A moment hierarchy for spins 1/2 on a hexagonal gyrobicupola

All 24 sites have spin s = 1/2. H = Σ J Sᵢ·Sⱼ over 48 bonds:
J = 1 on the path 1–2–…–12, the path 13–14–…–18, the path 19–20–…–24, 1–12, 1–13, 1–24, 2–13, 2–19, 3–14, 3–19, 4–14, 4–20, 5–15, 5–20, 6–15, 6–21, 7–16, 7–21, 8–16, 8–22, 9–17, 9–22, 10–17, 10–23, 11–18, 11–23, 12–18, 12–24, 13–18, 19–24
It has 1.7×10⁷ states and 24 site symmetries. Enclose its ground-state energy E₀.

Bounds are rounded outwards (lower ones down, upper ones up). Gaps and percentages come from the printed bounds.

Luttinger–Tisza. As a matrix, J + diag(μ) ⪰ 0 for μ = 2 on {1…12} and 3 on {13…24}. Then H + ½Σ μSᵢ² is a sum of squares, and E₀ ≥ −½Σ μ s(s+1) = −½(12×2×0.75 + 12×3×0.75) ≥ −22.500. With s² instead, unentangled states have ⟨H⟩ ≥ −7.500.

Or split H into solvable pieces and their symmetry images, and add up the minima. S(A) sums the spins on the sites A:
  0.5 S(1,2,13)² ≥ 0.5×(1/2)×(3/2) = 0.375 [12 images]
  0.5 S₁₃·S(14,18) ≥ −0.5×(1/2)×(1 + 1) = −0.5 [12 images]
Pairs in several pieces get their full J: 2×0.5 = 1 on 13–14 (and pairs equivalent by symmetry). Subtract the squares' s(s+1) terms, 18×0.75 = 13.5. So E₀ ≥ 12×0.375 − 12×0.5 − 13.5 = −15. Luttinger–Tisza's optimum would make 0.5 S(1,2,13)² ≈ 0.00, below its minimum.

Singlets on 1–24, 2–19, 3–14, 4–20, 5–15, 6–21, 7–16, 8–22, 9–17, 10–23, 11–12, 13–18 give E₀ ≤ −12×0.75 = −9.

Matrix-product states of spin 0 keeping 10, 30, 100 and 300 multiplets (6 s) certify E₀ ≤ −11.703, −12.074, −12.190 and −12.196. From below, minimize ⟨H⟩ over moments that obey ⟨O†O⟩ ≥ 0 for O in a growing span of operators, and two commutator conditions that any ground state meets. Quadratics are Sᵢ·Sⱼ, Sᵢ×Sⱼ and the symmetric traceless tensors SᵢᵃSⱼᵇ. Gaps are relative to the best trial energy, −12.196:
  the identity and the 24 spins, which is Luttinger–Tisza with the best μ (18 moments, <0.1 s): E₀ ≥ −22.500, gap 84%
  + quadratics on the 48 bonds (174 moments, 0.1 s): E₀ ≥ −13.828, gap 13%
  + quadratics on 132 pairs within distance 2 (848 moments, 1 s): E₀ ≥ −13.288, gap 9.0%
  + quadratics on all 276 pairs (1443 moments, 8 s): E₀ ≥ −13.020, gap 6.8%
  + ⟨[H, Sᵢ·Sⱼ×Sₖ]⟩ = 0 (1443 moments, 7 s): E₀ ≥ −12.986, gap 6.5%
  + ⟨[O†, [H, O]]⟩ ≥ 0 (1443 moments, 22 s): E₀ ≥ −12.884, gap 5.6%
  + Sᵢ(Sⱼ·Sₖ) and Sᵢ·Sⱼ×Sₖ on connected sites (4679 moments, 64 s): E₀ ≥ −12.468, gap 2.2%
So −0.5195 ≤ E₀/24 ≤ −0.5081. Entanglement gains at least −7.5 + 12.196 = 4.696, and the enclosure's width, 0.272, is 5.8% of that.

The quadratics gain 9.48 in reaching −13.020. That bound falls to −13.300 (3% of the gain lost) without Sᵢ·Sⱼ, falls to −13.228 (2% of the gain lost) without Sᵢ×Sⱼ and falls to −13.066 (under 1% of the gain lost) without the tensors.

Uncertified mean ⟨Sᵢ·Sⱼ⟩ in the last relaxation (trial state in brackets), for 150 of the 276 pairs:
  distance 1: −0.357 (−0.382) on 12 pairs like 1–2, −0.136 (−0.106) on 24 pairs like 1–13, −0.411 (−0.422) on 12 pairs like 13–14
  distance 2: 0.097 (0.128) on 12 pairs like 1–3, 0.066 (0.043) on 24 pairs like 1–14, 0.074 (0.064) on 24 pairs like 1–18, 0.184 (0.189) on 12 pairs like 13–15
  distance 3: −0.113 (−0.126) on 12 pairs like 1–4
  distance 4: 0.094 (0.102) on 12 pairs like 1–5
  distance 5: 0.014 (0.065) on 6 pairs like 1–7
The pieces' gap of 23% arises as the trial state's unrounded correlations give 0.5 S(1,2,13)² ≈ 0.53 against 0.375 and 0.5 S₁₃·S(14,18) ≈ −0.42 against −0.5.

With ⟨H⟩ at most the trial energy, quadratics and commutators certify that in any ground state ⟨Sᵢ·Sⱼ⟩, averaged over the 24 pairs like 1–13, is in [−0.295, −0.071], out of [−0.75, 0.25]. Likewise S(S+1) ≤ 6.4, so the total spin is at most 2.